Lehmann's bounds on two ¹A₁ levels of LiH₄⁵⁺ (trigonal bipyramid, R = 1.5 bohr)

Two electrons move in the continuum around fixed nuclei: Li and H(1) are the poles of a trigonal bipyramid with every edge R, and H(2), H(3) and H(4) go round its equator, where R = 1.5. In atomic units Ĥ = h₁ + h₂ + 1/r₁₂, with h = −∇²/2 − 3/r_Li − 1/r_H(1) − 1/r_H(2) − 1/r_H(3) − 1/r_H(4). Energies omit the nuclear repulsion, 6·1/1.5 + 3·3/1.5 + 3/2.449 ≈ 11.225. The point group is C3v, with Li at (0, 0, 0.87), H(1) at (0, 0, −1.57) and H(2) at (0.87, 0, −0.35) and the others placed by symmetry. In the sector ¹A₁ (totally symmetric), the levels are E₀ ≤ E₁ ≤ …, with each multiplet counted once. Enclose the lowest few together.

Energy bounds are rounded outwards (lower ones and ρ down, upper ones up), and certified gaps are rounded up. The height above E₀ and its percentage come from the printed bounds.

The states of h below −1.24 are counted by the eigenvalues above 1 of its Birman–Schwinger kernel. Expanding that in 1925 Sturmians, with a bound on the rest, shows that eigenvalue number 28 is at most 0.967, so there are only 27: 10×a₁ + 8×e + a₂. Gaussian orbitals |i⟩ approximate those, and 3×e + 4×a₁ more allow for correlation. Bounds on their residuals prove h ≥ Σ eᵢ|i⟩⟨i| − 1.24(1 − P), where P projects on all 37. These are the main ones used below, with their radius about the centre of charge, their mean inverse distance from each kind of centre (which shows where they sit) and their e:

orbital | √⟨r²⟩ | ⟨1/r_Li⟩ | ⟨1/r_H(1)⟩ | ⟨1/r_H(2)⟩ | e
1a₁ | 0.990 | 2.93 | 0.43 | 0.70 | −6.961
2a₁ | 1.13 | 0.90 | 0.81 | 1.01 | −4.601
3a₁ | 1.71 | 0.67 | 1.24 | 0.69 | −3.062
4a₁ | 2.0 | 0.85 | 0.36 | 0.51 | −2.778
5a₁ | 2.4 | 0.56 | 0.46 | 0.51 | −2.180
6a₁ | 2.3 | 0.60 | 0.68 | 0.54 | −1.787

Without repulsion a configuration has its bare energy, the sum of its e. A state with an electron outside P is only known to lie above −6.961 − 1.24 = −8.201, a ceiling on every bound from these orbitals. Bazley's projection restores part of the repulsion: by Cauchy–Schwarz, 1/r₁₂ is at least the operator that is (Q r₁₂ Q)⁻¹ on a set Q of configurations and 0 elsewhere, so that replacement lowers every level.

Alone in Q, a configuration is lifted by 1/⟨r₁₂⟩, which is less than its true ⟨1/r₁₂⟩, while the others stay at their bare energies. The lowest few are:

sector | configuration | bare | ⟨r₁₂⟩ | bare + 1/⟨r₁₂⟩ | ⟨1/r₁₂⟩
¹A₁ | (1a₁)² | −6.961 − 6.961 = −13.922 | 0.7548 | −12.60 | 1.82
¹A₁ | 1a₁ 2a₁ | −6.961 − 4.601 = −11.562 | 1.503 | −10.90 | 0.911
¹A₁ | 1a₁ 3a₁ | −6.961 − 3.062 = −10.023 | 2.122 | −9.55 | 0.674
¹A₁ | 1a₁ 4a₁ | −6.961 − 2.778 = −9.739 | 1.689 | −9.15 | 0.818
¹A₁ | (2a₁)² | −4.601 − 4.601 = −9.202 | 1.396 | −8.49 | 0.931
¹A₁ | 1a₁ 5a₁ | −6.961 − 2.180 = −9.141 | 2.371 | −8.72 | 0.550
¹A₁ | 1a₁ 6a₁ | −6.961 − 1.787 = −8.748 | 2.496 | −8.35 | 0.589

That projection supplies a ρ ≤ Eₙ. Take the lowest n Ritz functions ψ of K correlated Gaussians, with upper bounds λ and residuals r = (Ĥ − λ)ψ. If their matrix of (Ĥ − x)(Ĥ − ρ) has k negative eigenvalues, then at least k levels lie between x and ρ, so Eₙ₋ₖ > x. That is Lehmann's bound. Even with half its kinetic energy, h is certified to stay above −13. So with T the electrons' kinetic energy and any s > 0, Ĥ + c ≥ (T + s)/2 for c = 26 + s/2. Dividing the product by Ĥ + c gives a weighted bound, in which (ρ + c)μ takes the place of ‖r‖² when x is near λ, for a certified μ ≥ 2⟨r|(T + s)⁻¹|r⟩. For comparison, "one by one" estimates the gap from applying that to single functions from the top down, each taking as its ρ the better of the result for the level above and Bazley's bound on it.

¹A₁ has 14·15/2 (a₁⊗a₁) + 11·12/2 (e⊗e) + 1·2/2 (a₂⊗a₂) = 172 configurations. With Q made from the lowest orbitals:

orbitals | size of Q | E₀ ≥ | E₁ ≥ | E₂ ≥
1 | 1 | −12.598 | −11.562 | −10.023
2 | 3 | −12.565 | −10.850 | −10.023
4 | 4 | −12.561 | −10.846 | −10.023
5 | 7 | −12.553 | −10.812 | −9.739
8 | 13 | −12.525 | −10.809 | −9.491
13 | 25 | −12.517 | −10.802 | −9.489
18 | 51 | −12.505 | −10.790 | −9.457
27 | 92 | −12.501 | −10.788 | −9.457
31 | 124 | −12.479 | −10.766 | −9.425
37 | 172 | −12.396 | −10.743 | −9.415

Take n = 2, ρ = −9.415, s = 5 and c = 28.5. In brackets is each Ritz value's gap to its weighted lower bound, with both rounded outwards:

K | λ₀ | λ₁ | seconds
4 | −12.085 (3.751) | −10.454 (3.900) | 0.4
8 | −12.220 (0.768) | −10.616 (1.836) | 1
16 | −12.263 (0.169) | −10.671 (0.578) | 1.9
32 | −12.272 (0.032) | −10.690 (0.132) | 5.0
64 | −12.2745 (0.0043) | −10.693 (0.019) | 15
128 | −12.27479 (0.00046) | −10.6940 (0.0022) | 65

At K = 128, the certified gaps compare with the estimates from the matrix's diagonal alone:

level | ‖r‖²/(ρ − λ) | unweighted gap | μ(ρ + c)/(ρ − λ) | weighted gap | one by one
E₀ | 1.09/2.85979 ≈ 0.38 | 0.40 | 6.74×10⁻⁵·19.085/2.85979 ≈ 0.00045 | 0.00046 | 0.00076
E₁ | 0.943/1.2790 ≈ 0.74 | 0.73 | 0.000138·19.085/1.2790 ≈ 0.0021 | 0.0022 | 0.0021

level | leading configurations (uncertified) | best enclosure | height above E₀
E₀ | (1a₁)² 94% | [−12.27525, −12.27479] | —
E₁ | 1a₁ 2a₁ 91% | [−10.6962, −10.6940] | [1.57859, 1.58125] (±0.084%)